The ground-state spin of Fe₇ as a sulfide-bridged trigonal prism with one end capped

Sites 1, 2, 3, 4 are Fe²⁺ (s = 2); sites 5, 6, 7 are Fe³⁺ (s = 5/2). H = Σ J Sᵢ·Sⱼ over 12 bonds (model values, cm⁻¹):
J = 300 on 5–6, 5–7, 6–7
J = 150 on 2–5, 3–6, 4–7
J = 100 on 1–2, 1–3, 1–4
J = 50 on 2–3, 2–4, 3–4
Without diagonalizing, which total spin from 1/2 to 31/2 has the least energy E(S)? M is the total Sᶻ.

Bounds, including those in the coupled state's steps, are rounded outwards (lower ones down, upper ones up) unless marked “about”. Differences and the percentage come from the printed bounds.

Lieb–Mattis fails on the loop 1–2–3–1, with its 3 antiferromagnetic bonds. A best collinear state turns 3, 4, 5 down and frustrates 1–2, 3–4, 6–7, for an energy −9675 + 2×2475 = −4725 and |M| = 5/2.

S(A) sums the spins on the sites A, and a ⊗ b → c gives the sizes of two spins and of their sum. In a coupled state Sᵢ acts as gᵢS(A) (projection theorem), with g = 1 at first. Joining A to B adds the energy K times the product S(A)·S(B), where K = Σ J gᵢgⱼ over the bonds between them:
  Align S(2,7) to 9/2: g = 4/9 for s = 2 and 5/9 for s = 5/2.
  S(2,7) with S₄, 9/2 ⊗ 2 → 5/2: product (8.75 − 24.75 − 6)/2 = −11, K = 50×(4/9) + 150×(5/9) = 950/9, energy −10450/9; g scales by (24.75 − 11)/8.75 = 11/7 and −4/7.
  S(2,4,7) with S₅, 5/2 ⊗ 5/2 → 2: product (6 − 8.75 − 8.75)/2 = −5.75, K = 150×(44/63) + 300×(55/63) = 1100/3, energy −6325/3; g scales by 1/2 and 1/2.
  S(2,4,5,7) with S₃, 2 ⊗ 2 → 4: product (20 − 6 − 6)/2 = 4, K = 50×(22/63) + 50×(−2/7) = 200/63, energy 800/63; g scales by 1/2 and 1/2.
  S(2,3,4,5,7) with S₆, 4 ⊗ 5/2 → 3/2: product (3.75 − 20 − 8.75)/2 = −12.5, K = 150×(1/2) + 300×(1/4) + 300×(55/252) = 4525/21, energy < −2693.4; g scales by (20 − 12.5)/3.75 = 2 and −1.
  S₁ with S(2…7), 2 ⊗ 3/2 → 1/2: product (0.75 − 6 − 3.75)/2 = −4.5, K = 100×(22/63) + 100 + 100×(−2/7) = 6700/63, energy −3350/7.
So min E ≤ −10450/9 − 6325/3 + 800/63 − 2693.4 − 3350/7 < −6428.7, with S = 1/2. A matrix-product state certifies E(1/2) ≤ −6836.4. Any sector with a lower bound above that is out.

Split H − 625M into solvable pieces, whose minima add up to a lower bound. M′ is a piece's own M:
  150 S₂·S₅ − 225M′ is least at 2 ⊗ 5/2 → 1/2: 150×(−7) − 225×(1/2) = −1162.5; likewise S₃·S₆ and S₄·S₇
  25 S(1,2,3)² − 200M′ is least at spin 3: 25×12 − 200×3 = −300; likewise S(1,2,4)² and S(1,3,4)²
  150 S(5,6,7)² − 400M′ is least at spin 1/2: 150×0.75 − 400×(1/2) = −87.5
Bonds in several pieces get their full J: 2×50 = 100 on 1–2 (and bonds equivalent by symmetry). The pieces' fields total 3×200 = 600 on 1; 225 + 2×200 = 625 on 2, 3, 4; 400 + 225 = 625 on 5, 6, 7. The field missing on single spins costs at most 25×2 = 50. Subtract the squares' s(s+1) terms, 5287.5. The sum is −3×1162.5 − 3×300 − 87.5 − 50 − 5287.5 = −9812.5, so at M = S, E(S) ≥ −9812.5 + 625S. That reaches −6836.4 at S ≈ 4.76, and excludes S ≥ 11/2.

A moment bound minimizes ⟨H⟩ requiring only ⟨O†O⟩ ≥ 0 for spin polynomials O of a given degree (at degree 3, scalars and vectors on connected sites), and that S² acts as S(S+1) in the moments used. Optimality adds two facts about a sector's lowest state: ⟨[H, Sᵢ·Sⱼ×Sₖ]⟩ = 0, and ⟨[O, [H, O]]⟩ ≥ 0 for O = Σ c Sᵢ·Sⱼ. Certified bounds on E(S) (costs are for S = 1/2), with a dash where one wasn't run:
S | multiplets | degree 1 (6 moments, <0.1 s) ≥ | degree 2 (56, <0.1 s) ≥ | + optimality (56, 0.1 s) ≥ | + degree 3 (286, 0.5 s) ≥ | trial ≤
1/2 | 674 | −7927.1 | −6991.7 | −6966.6 | −6855.2 | −6836.4
3/2 | 1250 | −7824.2 | −6887.3 | −6855.6 | −6753.8 | −6727.3
5/2 | 1650 | −7617.3 | −6667.0 | – | – | –
7/2 | 1835 | −7309.7 | −6340.7 | – | – | –
9/2 | 1812 | −6901.9 | −5907.8 | – | – | –
The spins not listed are already excluded.

Degree 1 removes none; degree 2 removes S = 5/2, 7/2 and 9/2; optimality removes none; degree 3 removes S = 3/2. E(1/2) is enclosed to 18.8 cm⁻¹ (0.27% of 6836.4). So the ground state has S = 1/2, and not the collinear 5/2. The lowest level of another spin lies between −6753.8 + 6836.4 = 82.6 and −6727.3 + 6855.2 = 127.9 cm⁻¹ higher. In H − hM, no higher spin crosses before h = 82.6 cm⁻¹, about 88 T at g = 2 (0.9337 cm⁻¹ per tesla).

Uncertified, symmetrized ⟨Sᵢ·Sⱼ⟩ at S = 1/2 in the last relaxation (trial state in brackets), for one bond of each symmetry class: −1.82 (−1.82) on 1–2, −1.63 (−1.62) on 2–3, −5.78 (−5.74) on 2–5, −3.85 (−3.85) on 5–6.